Bound states of a tree with three attractive vertices and three leads

The wires are AB, AC, EF of length 1; BE, CD of length 2. Half-infinite leads start at A, B and E. A continuous ψ has the energy ∫ψ′² + Σαψ(vertex)², with α = −3/2 at D and F; α = −1 at C; α = 0 at A, B and E. Count the levels λ = −κ² below the continuum, and bound them.

Bounds on λ and κ are rounded outwards (lower ones down, upper ones up), and for the supersolution κ coth κℓ is rounded down and κ/sinh κℓ up. Percentages and factors come from the printed bounds, and are rounded up.

For given vertex values, named after the vertices, the least energy is approached with ψ linear on the wires and nearly constant on the leads:

2A² + 3B²/2 + C²/2 − D² + 3E²/2 − F²/2 − 2AB − 2AC − BE − CD − 2EF
= −(D + C/2)² + (3/4)(C − 4A/3)² + (2/3)(A − 3B/2)² − (1/2)(F + 2E)² + (7/2)(E − B/7)² − (1/14)B².

With three negative squares, there are exactly three negative levels.

Cutting every wire at its midpoint lowers all levels, and forcing ψ = 0 at a vertex's neighbours raises the lowest. Either way, each attractive vertex is left at the centre of a star, whose κ solves one equation.

vertex | cut star | pinned star
C | κ[tanh(κ/2) + tanh(κ)] = 1, κ ≤ 0.888 | unbound: Σ1/ℓ = 3/2 ≥ 1
D | κ[tanh(κ)] = 3/2, κ ≤ 1.622 | κ[coth(2κ)] = 3/2, κ ≥ 1.49
F | κ[tanh(κ/2)] = 3/2, κ ≤ 1.981 | κ[coth(κ)] = 3/2, κ ≥ 1.28

So −3.93 ≤ λ₁ ≤ −2.22.

For given vertex values, the least energy plus κ²∫ψ² is a quadratic form. Its matrix Q has the diagonal α + κ×(leads) + Σκ coth κℓ and the off-diagonals −κ/sinh κℓ. At κ = 1.51, (κ coth κℓ, κ/sinh κℓ) is (1.664, 0.702) for ℓ = 1; (1.517, 0.148) for ℓ = 2. Rounded down and applied to (1, 1, 2, 20, 1, 5), Q gives

A: 4.838×1 − 0.702×(1 + 2) = 2.732
B: 4.691×1 − 0.702×1 − 0.148×1 = 3.841
C: 2.181×2 − 0.702×1 − 0.148×20 = 0.7
D: 0.017×20 − 0.148×2 = 0.044
E: 4.691×1 − 0.148×1 − 0.702×5 = 1.033
F: 0.164×5 − 0.702×1 = 0.118

Such a positive vector with no negative row (a supersolution) makes Q positive semidefinite, so λ₁ ≥ −2.2801. In general Q has one negative pivot for each level below −κ². Take the pivots from A to F.

At κ = 1.504 they are 4.82, 4.57, 2.07, 0.00062, 4.67, 0.054, and at 1.503 the negative one is D's −0.00039, so −2.2621 ≤ λ₁ ≤ −2.2590.
At κ = 1.446 they are 4.68, 4.41, 1.96, −0.058, 4.51, 0.00055, and at 1.445 the negative ones are D's −0.059 and F's −0.00037, so −2.0910 ≤ λ₂ ≤ −2.0880.
At κ = 0.0214 they are 2.02, 1.03, −0.232, 0.076, −1.99, 0.0037, and at 0.0213 the negative ones are C's −0.23, E's −2.0 and F's −0.00055, so −0.0004580 ≤ λ₃ ≤ −0.0004536.

Against those upper bounds, κ² of the deepest cut stars overstates the binding energies by at most 74%, 27% and a factor of 1739, and the supersolution, with κ set just above the numerical ground state's, overstates the first by at most 0.94%.

With R the inverse of the zero-energy form's matrix, changing one α by −1/Rᵥᵥ makes that form singular, and a level passes through zero.

vertex | α | Rᵥᵥ | the count becomes
A | 0 | −30 | 2 for α ≥ 1/30 ≈ 0.0333
B | 0 | −14 | 2 for α ≥ 1/14 ≈ 0.0714
C | −1 | −52 | 2 for α ≥ −51/52 ≈ −0.981
D | −3/2 | −14 | 2 for α ≥ −10/7 ≈ −1.43
E | 0 | 0 | 3 for every α
F | −3/2 | −2 | 2 for α ≥ −1